Bounds from concavity in the Kondo lattice model on the chain at n = 7/8

Spin-½ electrons move on an infinite one-dimensional lattice. Each site i also has a localized spin ½, labelled i′. The bonds are j–(j+1). Each site has two bonds.

  H = −Σ_bonds t T_ij + Σ_sites J_K S_i·S_i′,

with T_ij = Σ_σ (c†_iσ c_jσ + h.c.), n_i = n_i↑ + n_i↓ and S_i the spin at i. Here t = 1 and J_K = 0.5. There are n = 7/8 electrons per site, and e is the ground-state energy per site. What do energy bounds at other values of J_K prove about w = ⟨∂H/∂J_K⟩ per site, in any ground state at J_K = 0.5?

Bounds on e and w are rounded outwards (lower ones down, upper ones up). Gaps come from the printed numbers.

Here w = ⟨S_i·S_i′⟩, averaged over equivalent terms. The ground state at J_K = 0.5 is a trial state at any other J_K, so e(J_K) ≤ e(0.5) + (J_K − 0.5)w. A lower bound at a larger J_K therefore limits w from below, and one at a smaller J_K from above.

Lower bounds come from Anderson's argument. In a symmetry-averaged state equivalent terms have equal means, so one cell of H − μ Σ n_i has the same mean as any cluster operator h with the same total coefficient for each type of term. That mean is at least the lowest level of h over all particle numbers. The coefficients are optimized on the sites 0 1 2, and then on 0 1 2 3 4, there with T_ij and S_i·S_j allowed on further pairs, in 3 s a point. Upper bounds are from matrix-product states of bond dimension up to 56. The gap between the two is given relative to the energy that the upper bound gains over uncorrelated sites, filled at random so as to minimize just the on-site terms.

At J_K = 0.5, with sites numbered from 1 as listed, the coefficients on three sites, at μ = −0.19, round to
  h = −(T_12 + T_23)/2 + 0.5 S_2·S_2′ + 0.19 n_2.
With 0, 1, 2, … electrons the lowest levels are about 0.00, −0.81, −1.256, −1.256, −1.256, −0.66, 0.38. The proved minimum gives e ≥ −1.2564 − 0.19 × 0.875 ≥ −1.423.

At J_K = 1, the coefficients on three sites, at μ = −0.22, round to
  h = −(T_12 + T_23)/2 + S_2·S_2′ + 0.22 n_2.
The levels are about 0.00, −1.02, −1.304, −1.304, −1.304, −0.90, 0.44. The proved minimum gives e ≥ −1.3037 − 0.22 × 0.875 ≥ −1.497.

The table's other lower bounds, including all those on 5 sites, come from separate certificates that are not shown. Unless stated otherwise, what follows uses the better lower bound in each row.
J_K | lower bound, 3 sites | lower bound, 5 sites | upper bound | uncorrelated sites | gap
0 | −1.404 | −1.319 | – | – | –
0.125 | −1.405 | −1.320 | – | – | –
0.25 | −1.408 | −1.323 | −1.251 | −0.164 | 6.6%
0.375 | −1.414 | −1.329 | – | – | –
0.5 | −1.423 | −1.337 | −1.268 | −0.328 | 7.3%
0.75 | −1.452 | −1.365 | – | – | –
1 | −1.497 | −1.410 | −1.347 | −0.656 | 9.1%
1.5 | −1.639 | −1.560 | – | – | –
2 | −1.844 | −1.779 | – | – | –

The chords from J_K = 0.5 are:
  to 0: w ≤ (−1.268 + 1.319)/0.5 ≤ 0.102
  to 0.125: w ≤ (−1.268 + 1.320)/0.375 ≤ 0.139
  to 0.25: w ≤ (−1.268 + 1.323)/0.25 ≤ 0.220
  to 0.375: w ≤ (−1.268 + 1.329)/0.125 ≤ 0.488
  to 0.75: w ≥ (−1.365 + 1.268)/0.25 ≥ −0.388
  to 1: w ≥ (−1.410 + 1.268)/0.5 ≥ −0.284
  to 1.5: w ≥ (−1.560 + 1.268) ≥ −0.292
  to 2: w ≥ (−1.779 + 1.268)/1.5 ≥ −0.341
So −0.284 ≤ w ≤ 0.102, from J_K = 1 and 0. The trial state has −0.089 (uncertified). With three sites the range is −0.371 to 0.272. The short chord to 0.75 is not the best, and over so small a step the gap 0.069 amounts to 0.28 in w.

At J_K = 0.25 the best chords go to 1 and 0: w ≥ (−1.410 + 1.251)/0.75 ≥ −0.212 and w ≤ (−1.251 + 1.319)/0.25 ≤ 0.272, against −0.029 in the trial state.
At J_K = 1 the best chords go to 1.5 and 0.25: w ≥ (−1.560 + 1.347)/0.5 ≥ −0.426 and w ≤ (−1.347 + 1.323)/0.75 ≤ −0.032, against −0.239 in the trial state.
These two ranges overlap, so they do not prove that w changes at all. Concavity also fills in the table: e(0.625) is at least the average of −1.337 and −1.365, so at least −1.351, and at most −1.268 + 0.125 × (0.102) ≤ −1.255.